Anticommuting sets for seven Pauli strings on four qubits

Each site has a spin ½ with Pauli matrices X, Y, Z, and a string is a product of these. Enclose the lowest eigenvalue E₀ of
  (a) H = −Y₂ − X₄ − X₁Z₂ − Z₁X₃ + X₁Z₃ − Z₂Z₃ − X₂Y₃
  (b) H = −Y₂ + X₄ + X₁Z₂ − Z₁X₃ + X₁Z₃ − Z₂Z₃ − X₂Y₃
  (c) H = 2Y₂ + X₄ − X₁Z₂ − 3Z₁X₃ + 3X₁Z₃ − Z₂Z₃ + X₂Y₃

Bounds are rounded outwards (lower ones down, upper ones up). Percentages come from the rounded numbers as printed.

(a) Giving each term its own lowest eigenvalue, E₀ ≥ −7. These terms anticommute:
  Y₂ with X₁Z₂, Z₂Z₃, X₂Y₃
  X₁Z₂ with Z₁X₃, X₂Y₃
  Z₁X₃ with Z₂Z₃, X₂Y₃
  X₁Z₃ with X₂Y₃
A sum Σ aP of mutually anticommuting strings squares to Σ a², so it is at least −√(Σ a²). Splitting the terms into such groups,
  −X₁Z₂ − Y₂ − X₂Y₃ ≥ −√(1 + 1 + 1) = −√3
  −Z₁X₃ − Z₂Z₃ ≥ −√(1 + 1) = −√2
  X₁Z₃ − X₄ ≥ −2 (term by term)
and E₀ ≥ −2 − √2 − √3 ≥ −5.1463.

Putting a = ⟨P⟩ gives Σ⟨P⟩² ≤ 1 on any such set. These inequalities can be added with weights, even where the sets overlap. The weighted sets
  3 × {Y₂, Z₂Z₃}
  3 × {X₁Z₂, Z₁X₃, X₂Y₃}
  2 × {X₁Z₃, X₂Y₃}
  2 × {X₄}
add up to 3⟨Y₂⟩² + 2⟨X₄⟩² + 3⟨X₁Z₂⟩² + 3⟨Z₁X₃⟩² + 2⟨X₁Z₃⟩² + 3⟨Z₂Z₃⟩² + 5⟨X₂Y₃⟩² ≤ 10. By Cauchy–Schwarz, with each squared coupling divided by its coefficient in that sum,
  ⟨H⟩² ≤ 10·(1/3 + 1/2 + 1/3 + 1/3 + 1/2 + 1/3 + 1/5) = 76/3,
so E₀ ≥ −2√57/3 ≥ −5.0333.

For an upper bound, take these blocks side by side (unnormalized, with Z = 1 on ↑):
  5|↑↑↑⟩ + 3|↑↑↓⟩ + 3i|↑↓↑⟩ + 5i|↑↓↓⟩ − 2|↓↑↑⟩ + 3|↓↑↓⟩ − 3i|↓↓↑⟩ + 2i|↓↓↓⟩ on sites 1, 2 and 3, with ⟨Y₂⟩ = ⟨Z₁X₃⟩ = 42/47, ⟨X₁Z₂⟩ = −2/47, ⟨X₁Z₃⟩ = −38/47, ⟨X₂Y₃⟩ = 21/47, ⟨Z₂Z₃⟩ = 11/47
  |↑⟩ + |↓⟩ on site 4, with ⟨X₄⟩ = 1
A term's mean is the product of its parts' means in the blocks. This gives ⟨H⟩ = −42/47 − 1 + 2/47 − 42/47 − 38/47 − 11/47 − 21/47 = −199/47 ≤ −4.2340.

Hence −5.0333 ≤ E₀ ≤ −4.2340, a gap of 19% of the trial energy's depth below the spectrum's mean (at 0). Numerically (uncertified) E₀ ≈ −4.2361, so the lower bound has over 99% of the slack. In the numerical ground state the sets have Σ⟨P⟩² ≈ 0.84, 1.00, 0.84, 1.00. Equality in the bound would need, among other things, ⟨X₁Z₂⟩ ≈ 0.66, ⟨Z₂Z₃⟩ ≈ 0.66 and ⟨X₁Z₃⟩ ≈ −0.99, where that state has 0.00, 0.20 and −0.80.

(b) Term by term, E₀ ≥ −7. Grouping the terms,
  X₁Z₂ − Y₂ − X₂Y₃ ≥ −√(1 + 1 + 1) = −√3
  −Z₁X₃ − Z₂Z₃ ≥ −√(1 + 1) = −√2
  X₁Z₃ + X₄ ≥ −2 (term by term)
and E₀ ≥ −2 − √2 − √3 ≥ −5.1463.

The weighted sets
  3 × {Y₂, Z₂Z₃}
  3 × {X₁Z₂, Z₁X₃, X₂Y₃}
  2 × {X₁Z₃, X₂Y₃}
  2 × {X₄}
add up to 3⟨Y₂⟩² + 2⟨X₄⟩² + 3⟨X₁Z₂⟩² + 3⟨Z₁X₃⟩² + 2⟨X₁Z₃⟩² + 3⟨Z₂Z₃⟩² + 5⟨X₂Y₃⟩² ≤ 10. By Cauchy–Schwarz,
  ⟨H⟩² ≤ 10·(1/3 + 1/2 + 1/3 + 1/3 + 1/2 + 1/3 + 1/5) = 76/3,
so E₀ ≥ −2√57/3 ≥ −5.0333.

For an upper bound, take these blocks side by side:
  3|↑↑↑⟩ + |↑↑↓⟩ + i|↑↓↑⟩ + 3i|↑↓↓⟩ − 2|↓↑↑⟩ + |↓↑↓⟩ − i|↓↓↑⟩ + 2i|↓↓↓⟩ on sites 1, 2 and 3, with ⟨Y₂⟩ = ⟨Z₁X₃⟩ = 2/3, ⟨X₁Z₂⟩ = −2/3, ⟨X₁Z₃⟩ = −14/15, ⟨X₂Y₃⟩ = 1/3, ⟨Z₂Z₃⟩ = 11/15
  |↑⟩ − |↓⟩ on site 4, with ⟨X₄⟩ = −1
This gives ⟨H⟩ = −2/3 − 1 − 2/3 − 2/3 − 14/15 − 11/15 − 1/3 = −5.

Hence −5.0333 ≤ E₀ ≤ −5, a gap of 0.67% of the trial energy's depth below the spectrum's mean (at 0). Numerically E₀ ≈ −5.0000, so the lower bound has all of the slack. In the ground state the sets have Σ⟨P⟩² ≈ 0.98, 1.00, 0.98, 1.00. Equality in the bound would need, among other things, ⟨X₂Y₃⟩ ≈ 0.40 and ⟨X₁Z₃⟩ ≈ −0.99, where that state has 0.33 and −0.93.

(c) Term by term, E₀ ≥ −12. Grouping the terms,
  −X₁Z₂ − 3Z₁X₃ + X₂Y₃ ≥ −√(1 + 9 + 1) = −√11
  2Y₂ − Z₂Z₃ ≥ −√(4 + 1) = −√5
  3X₁Z₃ + X₄ ≥ −4 (term by term)
and E₀ ≥ −4 − √5 − √11 ≥ −9.5527.

The weighted sets
  2 × {Y₂, Z₂Z₃}
  3 × {X₁Z₂, Z₁X₃, X₂Y₃}
  3 × {X₁Z₃, X₂Y₃}
  1 × {X₄}
add up to 2⟨Y₂⟩² + ⟨X₄⟩² + 3⟨X₁Z₂⟩² + 3⟨Z₁X₃⟩² + 3⟨X₁Z₃⟩² + 2⟨Z₂Z₃⟩² + 6⟨X₂Y₃⟩² ≤ 9. By Cauchy–Schwarz,
  ⟨H⟩² ≤ 9·(4/2 + 1 + 1/3 + 9/3 + 9/3 + 1/2 + 1/6) = 90,
so E₀ ≥ −3√10 ≥ −9.4869.

For an upper bound, take these blocks side by side:
  7|↑↑↑⟩ + 6|↑↑↓⟩ − 6i|↑↓↑⟩ − 7i|↑↓↓⟩ − 6|↓↑↑⟩ + 7|↓↑↓⟩ + 7i|↓↓↑⟩ − 6i|↓↓↓⟩ on sites 1, 2 and 3, with ⟨Y₂⟩ = ⟨X₁Z₃⟩ = −84/85, ⟨X₁Z₂⟩ = ⟨Z₂Z₃⟩ = 0, ⟨Z₁X₃⟩ = 84/85, ⟨X₂Y₃⟩ = −13/85
  |↑⟩ − |↓⟩ on site 4, with ⟨X₄⟩ = −1
This gives ⟨H⟩ = 2·(−84/85) − 1 − 3·(84/85) + 3·(−84/85) − 13/85 = −154/17 ≤ −9.0588.

Hence −9.4869 ≤ E₀ ≤ −9.0588, a gap of 4.7% of the trial energy's depth below the spectrum's mean (at 0). Numerically E₀ ≈ −9.0650, so the lower bound has 99% of the slack. In the ground state the sets have Σ⟨P⟩² ≈ 0.98, 1.00, 1.00, 1.00. Equality in the bound would need, among other things, ⟨Z₂Z₃⟩ ≈ 0.47, ⟨X₁Z₂⟩ ≈ 0.32 and ⟨X₂Y₃⟩ ≈ −0.16, where that state has 0.01, −0.001 and −0.13.